Proving the ground-state spin of a seven-site cluster with 18 bonds as the repulsion varies

The seven sites have one orbital each, and the 18 bonds are 1–2–…–7, 1–3, 1–4, 1–6, 1–7, 2–4, 2–5, 2–6, 2–7, 3–5, 4–6, 4–7 and 5–7. The Hamiltonian is H = −t Σ hᵢⱼ + U Σ nᵢ↑nᵢ↓, where hᵢⱼ = Σσ (c†ᵢσ cⱼσ + h.c.) hops along a bond. Here t = −1, so energies are in units of |t|.

E(S) is the finite model's lowest energy with six electrons and total spin S. Which spin is lowest at each point of 4 ≤ U ≤ 24?

Lower bounds are rounded down, intervals where the spin is proved are rounded inwards, and those that contain a crossing outwards. Percentages come from the printed intervals.

The one-electron levels are −2.192, −1.392, −1 (twice), 0, 0.378 and 5.207, so six free electrons leave an open shell, with two in the two orbitals at −1. Values on a grid prove nothing in between, but each E is a minimum of functions linear in U, and so is concave. It therefore lies above the chord through any two lower bounds, between their points, and below the straight line ⟨H(U)⟩ of any one trial state, whose slope is that state's number of doubly occupied sites. The lower bounds below come from verified Cholesky factorizations (the numbers of multiplets are 588 for S = 1, 140 for S = 2 and seven for S = 3; 1.5 s in all), and the lines from the lowest state at each point, rounded upwards.

U | E(1) ≥ | line above E(1) | E(2) ≥ | line above E(2) | E(3) ≥ | line above E(3) | other spins ≥
4 | −6.3581 | −7.8472 + 0.3723U | −6.0676 | −6.96 + 0.2232U | −5.2071 | −5.207 | −6.2340
6 | −5.7972 | −7.05 + 0.2089U | −5.7293 | −6.49 + 0.1268U | −5.2071 | −5.207 | −5.5557
7 | −5.6129 | −6.7501 + 0.1625U | −5.6172 | −6.3109 + 0.0992U | −5.2071 | −5.207 | −5.3219
8 | −5.4678 | −6.5035 + 0.1295U | −5.5285 | −6.1624 + 0.0793U | −5.2071 | −5.207 | −5.1344
12 | −5.1072 | −5.8584 + 0.0627U | −5.3072 | −5.7692 + 0.0386U | −5.2071 | −5.207 | −4.6582
16 | −4.9157 | −5.501 + 0.0366U | −5.1893 | −5.5496 + 0.0226U | −5.2071 | −5.207 | −4.4014
24 | −4.7169 | −5.1215 + 0.0169U | −5.0670 | −5.3159 + 0.0104U | −5.2071 | −5.207 | −4.1337

The lines above E(2) from U = 8 and 12 meet at U ≈ 9.661, at a height of −5.3963. The nearest rival chord, under E(1), is at −5.3181 there and clears both ends too, so S = 2 on that whole interval. Between U = 6 and 4, the chord under the other spins minus the line −7.05 + 0.2089U above E(1) goes from 0.2409 to −0.0196, which gives S = 1 from 6 down to 4.151. Between U = 7 and 6, the chord under E(1) minus the line −6.3109 + 0.0992U above E(2) goes from 0.0036 to −0.0815, which gives S = 2 from 7 down to 6.96. Between U = 16 and 12, the chord under E(2) minus the line −5.207 above E(3) goes from 0.0177 to −0.1002, which gives S = 3 from 16 down to 15.40. The points were chosen one at a time, each near the middle of a long stretch that was still open. Using every interval's chords and the lines from its two ends, they decide this much:

point added | proved | share of the range left open
4 and 24 | S = 1 on (4, 4.46); S = 3 on (21.21, 24) | 84%
12 | S = 1 on (4, 4.7); S = 2 on (10.32, 14.56); S = 3 on (17.01, 24) | 40%
8 | S = 1 on (4, 5.22); S = 2 on (7.58, 14.56); S = 3 on (17.01, 24) | 24%
16 | S = 1 on (4, 5.22); S = 2 on (7.58, 15.15); S = 3 on (15.4, 24) | 13%
6 | S = 1 on (4, 6.62); S = 2 on (7.3, 15.15); S = 3 on (15.4, 24) | 4.7%
7 | S = 1 on (4, 6.9); S = 2 on (6.96, 15.15); S = 3 on (15.4, 24) | 1.6%

The triplet and the quintet cross somewhere in 6.90 ≤ U ≤ 6.96. At U = 7 their lines' slopes are 0.1625 and 0.0992, so raising U favours the quintet. The quintet and the septet cross somewhere in 15.15 ≤ U ≤ 15.40. At U = 16 their lines' slopes are 0.0226 and 0, so raising U favours the septet.